Adding strictly correlated electrons to 10 sites of a square lattice

A finite lattice model has any number of electrons, at most one per site. The sites are A (1,0), B (0,1), C (1,1), D (2,1), E (3,1), F (7,0), G (8,0), H (9,0), J (8,1), K (9,1):

    A           F G H
  B C D E         J K

The screened pair energy 200 exp(−r/2)/r is rounded to w = 121, 70, 37, 29, 15, 6, 3, 3, 2, 2, 1, 1, 0, 0, 0, 0 at squared distances r² = 1, 2, 4, 5, 9, 17, 25, 26, 36, 37, 49, 50, 64, 65, 81, 82. For 0 ≤ x ≤ 0.6 the mean occupations are ρ = A 0.4, B 0.4, C 0.4 + x, D 0.5, E 0.4, F 0.3 + x, G 0.5, H 0.5, J 0.3, K x. A plan is a mixture of configurations (lists of occupied sites) with these means, and V(x) is the least mean repulsion of any plan.

The pair energies are
   B   C   D   E F   G   H   J   K
A 70 121  70  29 2   1   0   1   0
B    121  37  15 1   0   0   0   0
C        121  37 2   1   0   1   0
D            121 3   2   1   2   1
E                6   3   2   3   2
F                  121  37  70  29
G                      121 121  70
H                           70 121
J                              121

Lower bounds. For a potential u on the sites, let c be the least of repulsion minus summed u over the 1024 configurations. Averaging over a plan gives V(x) ≥ c + Σ u_i ρ_i(x), a line of slope u_C + u_F + u_K. Each u below is optimal at the stated x, and a configuration that attains c is in brackets.
1. At x = 0, u = (141, 107, 171, 122, 61, 93, 142, 90, 124, 72) has c = 251 − 584 = −333 (ABDGK) and Σuρ = 434.1 + 336x, so V ≥ 101.1 + 336x.
2. At x = 0.6, u = (174, 159, 276, 177, 76, 159, 195, 160, 144, 152) has c = 407 − 1016 = −609 (ABDFGK) and Σuρ = 630.9 + 587x, so V ≥ 21.9 + 587x.
3. Lines 1 and 2 cross at x ≈ 0.32, where u = (151, 136, 230, 154, 74, 147, 194, 108, 143, 90) has c = 307 − 782 = −475 (ABDFG) and Σuρ = 551.4 + 467x, so V ≥ 76.4 + 467x.
4. Lines 1 and 3 cross at x ≈ 0.19, where u = (142, 108, 193, 144, 63, 95, 144, 91, 125, 72) has c = 221 − 580 = −359 (ABDFH) and Σuρ = 457.9 + 360x, so V ≥ 98.9 + 360x.
5. Lines 2 and 3 cross at x ≈ 0.45, where u = (174, 159, 276, 177, 75, 158, 194, 108, 143, 100) has c = 407 − 962 = −555 (ABDFGK) and Σuρ = 603.4 + 534x, so V ≥ 48.4 + 534x.
6. Lines 1 and 4 cross at x ≈ 0.09, where u = (142, 108, 173, 124, 63, 95, 144, 91, 125, 72) has c = 221 − 560 = −339 (ABDFH) and Σuρ = 439.9 + 340x, so V ≥ 100.9 + 340x.
7. Lines 3 and 4 cross at x ≈ 0.21, where u = (142, 136, 221, 144, 63, 144, 193, 108, 142, 89) has c = 221 − 674 = −453 (ABDFH) and Σuρ = 533.1 + 454x, so V ≥ 80.1 + 454x.
8. Lines 3 and 5 cross at x ≈ 0.42, where u = (152, 137, 232, 155, 75, 158, 194, 108, 143, 100) has c = 407 − 896 = −489 (ABDFGK) and Σuρ = 557.2 + 490x, so V ≥ 68.2 + 490x.
9. Lines 3 and 7 cross at x ≈ 0.28, where u = (143, 136, 222, 146, 65, 146, 194, 108, 143, 90) has c = 307 − 765 = −458 (ABDFG) and Σuρ = 537.1 + 458x, so V ≥ 79.1 + 458x.
10. Lines 3 and 8 cross at x ≈ 0.36, where u = (151, 136, 230, 154, 74, 157, 194, 108, 143, 100) has c = 407 − 892 = −485 (ABDFGK) and Σuρ = 554.4 + 487x, so V ≥ 69.4 + 487x.

Upper bounds. At both ends, and wherever the highest line changes, a plan attains it:
x = 0: 0.3 CEG + 0.2 ADFH + 0.2 BDHJ + 0.1 ABEG + 0.1 ACFH + 0.1 BDGJ costs 0.3·41 + 0.2·113 + 0.2·110 + 0.1·118 + 0.1·162 + 0.1·162 = 101.1.
Lines 1 and 6, x = 0.2/4 = 0.05: 0.25 CEG + 0.15 ADFH + 0.15 BDGJ + 0.1 ACFH + 0.1 BDFH + 0.1 CEHJ + 0.05 ABDGK + 0.05 ABDHJ + 0.05 ABEG costs 0.25·41 + 0.15·113 + 0.15·162 + 0.1·162 + 0.1·79 + 0.1·113 + 0.05·251 + 0.05·251 + 0.05·118 = 117.9.
Lines 6 and 4, x = 2/20 = 0.1: 0.2 ABDFH + 0.2 BDGJ + 0.2 CEG + 0.1 ACFH + 0.1 ADFH + 0.1 CEGK + 0.1 CEHJ costs 0.2·221 + 0.2·162 + 0.2·41 + 0.1·162 + 0.1·113 + 0.1·113 + 0.1·113 = 134.9.
Lines 4 and 7, x = 18.8/94 = 0.2: 0.3 ABDFH + 0.2 CEGJ + 0.2 CEGK + 0.1 ACFH + 0.1 BDGJ + 0.1 CDFH costs 0.3·221 + 0.2·166 + 0.2·113 + 0.1·162 + 0.1·162 + 0.1·164 = 170.9.
Lines 7 and 9, x = 1/4 = 0.25: 0.25 ABDFH + 0.25 CEGK + 0.15 CDFH + 0.1 ACFHJ + 0.1 CEGJ + 0.05 ABDGJ + 0.05 BCEGJ + 0.05 BDFG costs 0.25·221 + 0.25·113 + 0.15·164 + 0.1·304 + 0.1·166 + 0.05·304 + 0.05·302 + 0.05·164 = 193.6.
Lines 9 and 3, x = 2.7/9 = 0.3: 0.3 ABDFH + 0.3 CEGK + 0.1 ACFHJ + 0.1 BCEGJ + 0.1 CDFG + 0.1 CDFHJ costs 0.3·221 + 0.3·113 + 0.1·304 + 0.1·302 + 0.1·250 + 0.1·307 = 216.5.
Lines 3 and 10, x = 7/20 = 0.35: 0.2 ABDFH + 0.15 BCEGK + 0.15 CDFHJ + 0.15 CEGK + 0.1 ACFHJ + 0.1 CDFG + 0.05 ABDFHJ + 0.05 ACEGK + 0.05 CEFG costs 0.2·221 + 0.15·249 + 0.15·307 + 0.15·113 + 0.1·304 + 0.1·250 + 0.05·364 + 0.05·264 + 0.05·170 = 239.85.
Lines 10 and 8, x = 1.2/3 = 0.4: 0.2 ABDFH + 0.2 BCEGK + 0.2 CDFHJ + 0.1 ACEGK + 0.1 ACFHJ + 0.1 CDFGK + 0.1 CEFG costs 0.2·221 + 0.2·249 + 0.2·307 + 0.1·264 + 0.1·304 + 0.1·350 + 0.1·170 = 264.2.
Lines 8 and 5, x = 19.8/44 = 0.45: 0.2 CDFGK + 0.15 ACEGK + 0.15 CDFHJ + 0.1 ABDFH + 0.1 ACFHJ + 0.1 BCEFH + 0.1 BCEGK + 0.05 ABDFHJ + 0.05 BCEFG costs 0.2·350 + 0.15·264 + 0.15·307 + 0.1·221 + 0.1·304 + 0.1·221 + 0.1·249 + 0.05·364 + 0.05·307 = 288.7.
Lines 5 and 2, x = 26.5/53 = 0.5: 0.2 ACEGK + 0.2 BCEFH + 0.2 CDFGK + 0.1 ABDFHJ + 0.1 ACFHJ + 0.1 BCDFGK + 0.1 CDFHJ costs 0.2·264 + 0.2·221 + 0.2·350 + 0.1·364 + 0.1·304 + 0.1·509 + 0.1·307 = 315.4.
x = 0.6: 0.3 BCDFGK + 0.2 CDFHJ + 0.1 ACEFH + 0.1 ACEFHK + 0.1 ACEGK + 0.1 ACFHJ + 0.1 BCEFGK costs 0.3·509 + 0.2·307 + 0.1·236 + 0.1·388 + 0.1·264 + 0.1·304 + 0.1·408 = 374.1.
Mixing neighbouring plans attains it in between, so V is exact throughout. Its greatest sag below its end-to-end chord is 21.25, and relative to that the largest gap was 78% with 2 lines, 11% with 3 or 4, 6.6% with 5 to 7, 0.65% with 8 and 0.61% with 9.

At a kink two potentials are optimal, so their difference stops a combination of counts n from fluctuating:
x | slope | in every optimal plan
0.05 | 336 → 340 | 2n(CDEFG) + n(ABHJ) = 6
0.1 | 340 → 360 | n(CD) = 1
0.2 | 360 → 454 | 49n(FG) + 28n(BC) + 17n(HJK) = 94, and also n(BC) = 1
0.25 | 454 → 458 | 2n(DEF) + n(ACGJK) = 5
0.3 | 458 → 467 | 9n(E) + 8n(ACD) + n(F) = 17, and also n(EF) = 1
0.35 | 467 → 487 | n(FK) = 1
0.4 | 487 → 490 | 2n(C) + n(ABDEF) = 4
0.45 | 490 → 534 | 2n(C) + n(ABD) = 3
0.5 | 534 → 587 | 52n(HK) + n(EFGJ) = 54
For any bias b between 360 and 454, V(x) − bx is least at x = 0.2. The mean total is whole at x = 13/30, with no kink.